A bulk donor with Rashba coupling

In effective atomic units, H = ½p² + 0.4(σ_xp_y − σ_yp_x) − 1/r, with Pauli matrices σ. Enclose E, the second level with J_z = L_z + σ_z/2 = 1/2 and even parity in z, in the 3D continuum.

Bounds are rounded outwards (lower ones down, upper ones up), and each ε up to which W ≥ 0 is proved is rounded down. Gaps and percentages come from the printed numbers.

Without the attraction, H₀ has the lowest band ½p² − √((0.4p_y)² + (0.4p_x)²). Its minimum is at |p| = 0.4, where the energy is E₀ = −0.4²/2 = −0.08.

Giving 0.275p² to the attraction puts its second level in this sector, n = 2, at −0.125/0.55. Then the band of H₀ − 0.275p² starts at −0.4²/0.9 = −8/45. Together, E ≥ −0.4051.

To prove E ≥ ε, show that H − ε has at most one negative eigenvalue. For a share t of the kinetic energy, write H − ε = [t(p² + λ²)/2 − 1/r] + W. The bracket is diagonal in the Sturmians, which are Coulomb functions with the common exponent λ and ⟨1/r⟩ = 1. Its entries are tλn − 1, with n = radial nodes + ℓ + 1, so only the first few are negative. If W ≥ 0, then W ≥ WP(PWP)⁻¹PW for any projector P (Aronszajn), and with P on a few Sturmians that leaves a finite matrix.

Now P takes all Sturmians with n ≤ N. The upper bound is Rayleigh–Ritz's in the same shells, with its own λ, and both are checked in interval arithmetic.
N | functions | λ | t | lower | upper | gap/binding | seconds, given λ
2 | 3 | 0.8 | 0.48 | −0.317 | −0.12 | 1.2 | 0.007
3 | 6 | 0.7 | 0.46 | −0.264 | −0.219 | 0.28 | 0.008
5 | 15 | 0.7 | 0.419 | −0.24058 | −0.2385 | 0.013 | 0.01
7 | 28 | 0.7 | 0.417 | −0.239619 | −0.239558 | 3.8e-4 | 0.01
10 | 55 | 0.7 | 0.417 | −0.239594494 | −0.23959428 | 1.3e-6 | 0.02
14 | 105 | 0.7 | 0.41 | −0.239594422485 | −0.239594422410 | 4.7e-10 | 0.02
The binding energy obeys 0.159594422410 ≤ E₀ − E ≤ 0.159594422485, and relative gaps use its lower end. The earlier lower bound falls short of the best upper one by 104% (shared kinetic energy).

Keeping only the lowest angular momenta, at N = 7 and the same λ, with t searched afresh:
max ℓ | its weight in ψ at N = 14 (uncertified) | lower | upper
0 | 0.5664 | −0.313 | −0.12
1 | 0.3755 | −0.259 | −0.228
2 | 0.0465 | −0.2433 | −0.2371
3 | 0.0102 | −0.24003 | −0.23924
4 | 0.0013 | −0.239661 | −0.239512

At N = 7 and λ = 0.7, a small t leaves more Sturmians with tλn < 1, and a large t makes W ≥ 0 fail sooner:
t | 1/(tλ) | W ≥ 0 is proved up to ε = | lower
0.04 | 35.7 | −0.0932 | none found
0.1 | 14.3 | −0.1134 | none found
0.2 | 7.14 | −0.1490 | −0.2407
0.417 | 3.43 | −0.2394 | −0.239619
0.7 | 2.04 | −0.4382 | −0.439

The best Ritz function's moments (uncertified) are ⟨1/r⟩ ≈ 0.283, ⟨r⟩ ≈ 4.88, ⟨σ_xp_y − σ_yp_x⟩ ≈ −0.491 and ⟨σ_z⟩ ≈ 0.228.

Other levels, bounded the same way:
sector | level | lower | upper | level − E ≥ | ≤
J_z = 3/2, even in z | 1 | −0.29443 | −0.29442 | −0.05484 | −0.05482
J_z = 5/2, even in z | 1 | −0.21406 | −0.21405 | 0.02553 | 0.02555
J_z = 1/2, odd in z | 1 | −0.23960 | −0.23958 | −0.00001 | 0.00002
J_z = 1/2, even in z | 1 | −0.64281 | −0.64280 | −0.40322 | −0.40320

Varying a factor on the coupling:
factor | E₀ | binding at least | at most
0.3 | −0.0072 | 0.13120 | 0.13121
0.7 | −0.0392 | 0.14776 | 0.14778
1 | −0.08 | 0.15959 | 0.15960
1.4 | −0.1568 | 0.17255 | 0.17256